Bazley's bounds for two electrons on a 3-sphere

Two electrons on the surface of a 3-sphere in ℝ⁴ have H = −½(∇₁² + ∇₂²) + V, with V = 3/r along the chord r, for unit radius. For a radius of 3 bohr the energy is E/9 hartree. E is the lowest level of symmetry ³D°, whose states are functions of r times (x₁y₂ − x₂y₁)(z₁ + z₂) + (x₁z₂ − x₂z₁)(y₁ + y₂).

Bounds are rounded outwards (lower ones down, upper ones up). Gaps and other percentages come from the printed numbers.

Write the state as f(r) times the free state with orbital momenta 1 and 2. On f, H = 11/2 + K + V, and means ⟨…⟩ have the weight r⁴(4 − r²)^(5/2) on [0, 2]. Here Krᵏ = ¼k(k + 10) rᵏ − k(k + 3) rᵏ⁻², so Kr² = −10 + 6r² and Kr⁴ = −28r² + 14r⁴. ⟨Krᵏ⟩ = 0 and ⟨r⟩ = μ = (8192/2079)/π ≈ 1.254254 give ⟨r⁻¹⟩ = (11/16)μ, ⟨r²⟩ = 5/3, ⟨r³⟩ = (24/13)μ, ⟨r⁴⟩ = 10/3, ⟨r⁵⟩ = (256/65)μ, ⟨r⁶⟩ = 15/2, ⟨r⁷⟩ = (2048/221)μ, ⟨r⁸⟩ = 55/3 and ⟨r⁹⟩ = (98304/4199)μ.

K has eigenfunctions f₀ = 1, f₁ = 1 − (3/5)r² and f₂ = 1 − (7/5)r² + (2/5)r⁴, at 0, 6 and 14, and ⟨f₁²⟩ = ⟨1 − (6/5)r² + (9/25)r⁴⟩ = 1 − 2 + 6/5 = 1/5 and ⟨f₂²⟩ = ⟨1 − (14/5)r² + (69/25)r⁴ − (28/25)r⁶ + (4/25)r⁸⟩ = 1 − 14/3 + 46/5 − 42/5 + 44/15 = 1/15. If P projects on the first n, Schwarz's inequality gives Bazley's V ≥ P(PV⁻¹P)⁻¹P. K plus this smaller operator is an n × n matrix with all other levels untouched, so its levels are lower bounds. V⁻¹ = r/3 needs
⟨f₀|r|f₀⟩ = ⟨r⟩ = μ
⟨f₀|r|f₁⟩ = ⟨r − (3/5)r³⟩ = μ − (72/65)μ = −(7/65)μ
⟨f₁|r|f₁⟩ = ⟨r − (6/5)r³ + (9/25)r⁵⟩ = μ − (144/65)μ + (2304/1625)μ = (329/1625)μ
⟨f₀|r|f₂⟩ = ⟨r − (7/5)r³ + (2/5)r⁵⟩ = μ − (168/65)μ + (512/325)μ = −(3/325)μ
⟨f₁|r|f₂⟩ = ⟨r − 2r³ + (31/25)r⁵ − (6/25)r⁷⟩ = μ − (48/13)μ + (7936/1625)μ − (12288/5525)μ = −(903/27625)μ
⟨f₂|r|f₂⟩ = ⟨r − (14/5)r³ + (69/25)r⁵ − (28/25)r⁷ + (4/25)r⁹⟩ = μ − (336/65)μ + (17664/1625)μ − (57344/5525)μ + (393216/104975)μ = (2091/30875)μ.
Normalized, V⁻¹ ≈ [[0.4181, −0.1007, −0.01495], [−0.1007, 0.4232, −0.1184], [−0.01495, −0.1184, 0.4247]], which is inverted before rounding.
n = 1 gives the level 3/(μ) ≈ 2.392 < 6, so E − 11/2 ≥ 2.391.
For n = 2, inverting and adding K gives [[2.5372, 0.6035], [0.6035, 8.5064]], with lowest eigenvalue 5.5218 − √(2.9846² + 0.6035²) ≈ 2.477 < 14, so E − 11/2 ≥ 2.476.
For n = 3, inverting and adding K gives [[2.568, 0.690, 0.283], [0.690, 8.748, 0.790], [0.283, 0.790, 16.585]], with lowest eigenvalue 2.489 < 24, so E − 11/2 ≥ 2.489.

From above, ⟨1/r − (3/5)r⟩ = (11/16)μ − (3/5)μ = (7/80)μ and ⟨1/r − (6/5)r + (9/25)r³⟩ = (11/16)μ − (6/5)μ + (216/325)μ = (791/5200)μ give the Ritz matrix [[2.587, 0.736], [0.736, 8.862]], with lowest eigenvalue 5.7245 − √(3.1375² + 0.736²) ≈ 2.502. Here are the bounds on E − 11/2, with gaps relative to V's shift of this level, about 2.50.
n | lower | upper | gap
1 | 2.391 | 2.587 | 7.8%
2 | 2.476 | 2.502 | 1.0%
4 | 2.4929 | 2.4963 | 0.14%
8 | 2.49544 | 2.49580 | 0.014%
16 | 2.495741 | 2.495774 | 0.0013%
32 | 2.4957696 | 2.4957720 | 9.6×10⁻⁵%
The last step divides the gap by 0.0013/(9.6×10⁻⁵) ≈ 14 ≈ 2^3.8, and 97% of the rest is the lower bound's, measured from the middle of the final enclosure. Even functions miss the cusp f′(0)/f(0) = 3/4. Inner projections and Rayleigh–Ritz on 4 powers of r, odd ones included (10 ms), give 2.495771924 ≤ E − 11/2 ≤ 2.495771936. Altogether 7.995771924 ≤ E ≤ 7.995771936.